Casimir bounds for a Heisenberg magnet on a strip of six triangles

Site i has spin sᵢ and spin vector Sᵢ (ħ = 1). Enclose the lowest eigenvalue E₀ of
  (a) H = 5S₁·S₂ + S₁·S₃ + S₂·S₃ + 3S₂·S₄ + S₃·S₄ + 5S₃·S₅ + 5S₄·S₅ + 5S₄·S₆ + S₅·S₆ + 3S₅·S₇ + S₆·S₇ + S₆·S₈ + 5S₇·S₈, with all spins 1/2
  (b) H = 3S₁·S₂ + 3S₁·S₃ + 3S₂·S₃ + 2S₂·S₄ + 4S₃·S₄ + 3S₃·S₅ + 2S₄·S₅ + 3S₄·S₆ + 4S₅·S₆ + 2S₅·S₇ + 3S₆·S₇ + 3S₆·S₈ + 3S₇·S₈, with all spins 1/2

Bounds are rounded outwards (lower ones down, upper ones up). Percentages come from the rounded numbers as printed.

(a) Giving each term its own lowest eigenvalue, E₀ ≥ −111/4. Larger blocks can do better, and the addition of angular momenta solves some of them.

If the spins of two groups of sites add up to p ≥ q, the scalar product of their spin vectors is at least −q(p + 1). Allowing stars (a site with some of its neighbours), write H as the sum of the left sides in
  5S₁·S₂ ≥ −5·(1/2)·(3/2) = −15/4
  S₃·S₅ ≥ −(1/2)·(3/2) = −3/4
  S₄·S₆ ≥ −3/4
  5S₇·S₈ ≥ −15/4
  S₃·(S₁ + S₂ + S₄ + S₅) ≥ −(1/2)·3 = −3/2
  3S₄·(S₂ + S₅ + S₆) ≥ −3·(1/2)·(5/2) = −15/4
  S₅·(S₃ + S₇) ≥ −(1/2)·2 = −1
  S₅·(S₃ + S₄ + S₇) ≥ −(1/2)·(5/2) = −5/4
  S₅·(S₃ + S₄ + S₆ + S₇) ≥ −3/2
  S₆·(S₄ + S₇ + S₈) ≥ −5/4
The shared terms add up: 1 + 1 + 1 + 1 + 1 = 5 for S₃·S₅; 1 + 3 + 1 = 5 for S₄·S₆; 3 + 1 + 1 = 5 for S₄·S₅; 1 + 1 + 1 = 3 for S₅·S₇. So E₀ ≥ −77/4 = −19.25.

Over all pairs of a group with total spin S, Σ Sᵢ·Sⱼ = [S(S+1) − Σ sᵢ(sᵢ+1)]/2. Allowing fully connected groups, write H as the sum of the left sides in
  S₁·S₂ ≥ −3/4
  S₃·S₅ ≥ −3/4
  4S₄·S₆ ≥ −4·(1/2)·(3/2) = −3
  4S₇·S₈ ≥ −3
  3S₂·(S₁ + S₄) ≥ −3·(1/2)·2 = −3
  3S₅·(S₃ + S₄ + S₇) ≥ −15/4
  S₁·S₂ + S₁·S₃ + S₂·S₃ ≥ (3/4 − 3·(3/4))/2 = −3/4
  S₃·S₄ + S₃·S₅ + S₄·S₅ ≥ −3/4
  S₄·S₅ + S₄·S₆ + S₅·S₆ ≥ −3/4
  S₆·S₇ + S₆·S₈ + S₇·S₈ ≥ −3/4
Here 1 + 3 + 1 = 5 for S₁·S₂, S₃·S₅; 4 + 1 = 5 for S₄·S₆, S₇·S₈; 3 + 1 + 1 = 5 for S₄·S₅. So E₀ ≥ −69/4 = −17.25. Allowing bipartite blocks (two groups with every bond between them) gains nothing.

For an upper bound, take 4a + b, where a = (1,2)(3,5)(4,6)(7,8), b = (1,2)(3,6)(4,5)(7,8) are products of singlets (↑↓ − ↓↑)/√2. Between two of them, Sᵢ·Sⱼ is −3/4 or 3/4 times the overlap if their bonds link i to j in an odd or even number of steps, and otherwise 0. So
  ⟨a|H|a⟩ = (3/4)(−5 − 5 − 5 − 5) = −15
  ⟨a|b⟩ = 1/2, ⟨a|H|b⟩ = (3/8)(−5 + 1 − 5 − 5 − 5 + 1 − 5) = −69/8
  ⟨b|H|b⟩ = (3/4)(−5 − 5 − 5) = −45/4
and ⟨H⟩ = [16·(−15) + 8·(−69/8) − 45/4]/[16 + 8·(1/2) + 1] = −61/4 = −15.25.

Hence −17.25 ≤ E₀ ≤ −15.25, a gap of 13% of the trial energy's depth below the spectrum's mean (at 0). Numerically (uncertified) E₀ ≈ −15.6330, so the lower bound has 81% of the slack.

(b) Term by term, E₀ ≥ −57/2.

Allowing stars, write H as the sum of the left sides in
  (3/2)S₁·S₂ ≥ −(3/2)·(1/2)·(3/2) = −9/8
  (1/2)S₃·S₄ ≥ −(1/2)·(1/2)·(3/2) = −3/8
  2S₇·S₈ ≥ −2·(1/2)·(3/2) = −3/2
  (3/2)S₂·(S₁ + S₄) ≥ −(3/2)·(1/2)·2 = −3/2
  3S₃·(S₁ + S₂ + S₄ + S₅) ≥ −3·(1/2)·3 = −9/2
  (1/2)S₄·(S₂ + S₃ + S₅ + S₆) ≥ −(1/2)·(1/2)·3 = −3/4
  (3/2)S₅·(S₄ + S₆ + S₇) ≥ −(3/2)·(1/2)·(5/2) = −15/8
  (5/2)S₆·(S₄ + S₅ + S₇ + S₈) ≥ −(5/2)·(1/2)·3 = −15/4
  (1/2)S₇·(S₅ + S₆ + S₈) ≥ −(1/2)·(1/2)·(5/2) = −5/8
  (1/2)S₈·(S₆ + S₇) ≥ −(1/2)·(1/2)·2 = −1/2
Here 3/2 + 3/2 = 3 for S₁·S₂; 1/2 + 3 + 1/2 = 4 for S₃·S₄; 2 + 1/2 + 1/2 = 3 for S₇·S₈; 3/2 + 1/2 = 2 for S₂·S₄, S₅·S₇; 1/2 + 3/2 = 2 for S₄·S₅; 1/2 + 5/2 = 3 for S₄·S₆; 3/2 + 5/2 = 4 for S₅·S₆; 5/2 + 1/2 = 3 for S₆·S₇, S₆·S₈. So E₀ ≥ −33/2 = −16.5.

Allowing fully connected groups, write H as the sum of the left sides in
  S₅·S₆ ≥ −3/4
  S₇·S₈ ≥ −3/4
  2S₄·(S₂ + S₃ + S₆) ≥ −2·(1/2)·(5/2) = −5/2
  S₅·(S₃ + S₆ + S₇) ≥ −5/4
  S₆·(S₄ + S₅ + S₈) ≥ −5/4
  3[S₁·S₂ + S₁·S₃ + S₂·S₃] ≥ 3(3/4 − 3·(3/4))/2 = −9/4
  2[S₃·S₄ + S₃·S₅ + S₄·S₅] ≥ 2(3/4 − 3·(3/4))/2 = −3/2
  S₅·S₆ + S₅·S₇ + S₆·S₇ ≥ −3/4
  2[S₆·S₇ + S₆·S₈ + S₇·S₈] ≥ −3/2
Here 1 + 1 + 1 + 1 = 4 for S₅·S₆; 1 + 2 = 3 for S₇·S₈, S₃·S₅, S₆·S₈, S₆·S₇; 2 + 2 = 4 for S₃·S₄; 2 + 1 = 3 for S₄·S₆; 1 + 1 = 2 for S₅·S₇. So E₀ ≥ −25/2 = −12.5. Allowing bipartite blocks gains nothing.

For an upper bound, take 4a + 3b + 2c + 2d, where a = (1,2)(3,4)(5,6)(7,8), b = (1,2)(3,5)(4,6)(7,8), c = (1,2)(3,4)(5,7)(6,8), d = (1,3)(2,4)(5,6)(7,8). So
  ⟨a|H|a⟩ = (3/4)(−3 − 4 − 4 − 3) = −21/2
  ⟨a|b⟩ = 1/2, ⟨a|H|b⟩ = (3/8)(−3 − 4 − 3 + 2 − 3 − 4 − 3) = −27/4
  ⟨a|c⟩ = 1/2, ⟨a|H|c⟩ = (3/8)(−3 − 4 − 4 − 2 + 3 − 3 − 3) = −6
  ⟨a|d⟩ = 1/2, ⟨a|H|d⟩ = (3/8)(−3 − 3 + 3 − 2 − 4 − 4 − 3) = −6
  ⟨b|H|b⟩ = (3/4)(−3 − 3 − 3 − 3) = −9
  ⟨b|c⟩ = 1/4, ⟨b|H|c⟩ = (3/16)(−3 − 4 − 3 + 2 − 3 − 4 − 2 + 3 − 3 − 3) = −15/4
  ⟨b|d⟩ = 1/4, ⟨b|H|d⟩ = (3/16)(−3 − 3 + 3 − 2 − 4 − 3 + 2 − 3 − 4 − 3) = −15/4
  ⟨c|H|c⟩ = (3/4)(−3 − 4 − 2 − 3) = −9
  ⟨c|d⟩ = 1/4, ⟨c|H|d⟩ = (3/16)(−3 − 3 + 3 − 2 − 4 − 4 − 2 + 3 − 3 − 3) = −27/8
  ⟨d|H|d⟩ = (3/4)(−3 − 2 − 4 − 3) = −9
and ⟨H⟩ = [16·(−21/2) + 24·(−27/4) + 16·(−6) + 16·(−6) + 9·(−9) + 12·(−15/4) + 12·(−15/4) + 4·(−9) + 8·(−27/8) + 4·(−9)]/[16 + 24·(1/2) + 16·(1/2) + 16·(1/2) + 9 + 12·(1/4) + 12·(1/4) + 4 + 8·(1/4) + 4] = −264/23 ≤ −11.4782.

Hence −12.5 ≤ E₀ ≤ −11.4782, a gap of 8.9% of the trial energy's depth below the spectrum's mean (at 0). Numerically E₀ ≈ −11.5543, so the lower bound has 93% of the slack.